Frustrating spins 1/2 and 3/2 on an 8-site fragment of the triangular lattice

Sites 1, 3, 4, 7, 8 have spin s = 1/2; sites 2, 5, 6 have spin s = 3/2. H = Σ J Sᵢ·Sⱼ over 11 bonds:
J = 2 on 1–2, 2–3, 2–4, 3–5, 4–5, 4–6, 5–7, 6–7, 6–8
J = −1 on 5–6
J = x on 2–5
As x rises from 0, bound the first point x* at which the ground state's total spin changes.

Bounds are rounded outwards (lower ones down, upper ones up), and the intercepts and slopes of the states' lines are rounded up. Percentages come from the printed bounds.

Write H = A + xB. For x ≤ 0, Lieb–Mattis applies to the sublattices {1,3,4,7,8} and {2,5,6}, of spins 5×1/2 = 5/2 and 3×3/2 = 9/2, so S = 2. Let E be the lowest energy with S = 2, and F that of the other 7 sectors. Certified diagonalization (<0.1 s) gives, at x = 0:
S | multiplets | energy ≥ | slope ⟨B⟩ ≤
0 | 29 | −15.338 | −1.820
1 | 75 | −17.886 | −0.242
2 | 91 | −20.034 | 1.999
3 | 77 | −16.875 | 2.123
4 | 49 | −13.142 | 2.182
5 | 23 | −6.936 | 2.228
The 2 sectors left out have energy ≥ 0.640.

Split B into solvable pieces:
  S₂·S₅ ≥ −(3/2)×(3/2 + 1) = −3.75
So B ≥ −3.75. By Weyl, F ≥ −17.886 − 3.75x while E's state at x = 0 gives E ≤ −20.033 + 1.999x, so x* ≥ 2.147/5.749 ≥ 0.373.

E and F are concave, so they lie above their chords and below their states' lines ⟨A⟩ + x⟨B⟩. The spin holds while one of E's lines is under F's chords, and has changed once one of F's lines is under E's chords. A coarse scan first finds the spin changed at x = 1, so start there.
x = 1: E ≥ −18.208 with line −19.75 + 1.544x, and F ≥ −18.631 (S = 1) with line −17.478 − 1.151x.
  −19.75 + 1.544x minus F's chord is −1.864 at 0 and 0.425 at 1, so x* ≥ 1×1.864/2.289 ≥ 0.814.
  −17.478 − 1.151x minus E's chord is 2.556 at 0 and −0.421 at 1, so x* ≤ 1×2.556/2.977 ≤ 0.859.
x = 0.84: E ≥ −18.466 with line −19.867 + 1.67x, and F ≥ −18.456 (S = 1) with line −17.586 − 1.034x.
  [0, 0.84] is safe: at worst, at 0.84, −18.464 < −18.456.
  −19.867 + 1.67x minus F's chord is −0.0082 at 0.84 and 0.434 at 1, so x* ≥ 0.84 + 0.16×0.0082/0.4422 ≥ 0.8429.
  −17.586 − 1.034x minus E's chord is 0.01144 at 0.84 and −0.412 at 1, so x* ≤ 0.84 + 0.16×0.01144/0.42344 ≤ 0.8444.

So 0.8429 ≤ x* ≤ 0.8444. The width is 0.18% of the lower end, and Weyl's bound reached 44% of that end. To first order in x, S = 1 would cross at (−17.886 + 20.034)/(1.999 + 0.242) ≈ 0.959. Classical spins start to cant near 0.750. Further diagonalization finds a ground state with S = 1 at x = 0.847, 1 and 1.5; S = 0 at x = 2, 3, 5 and 10.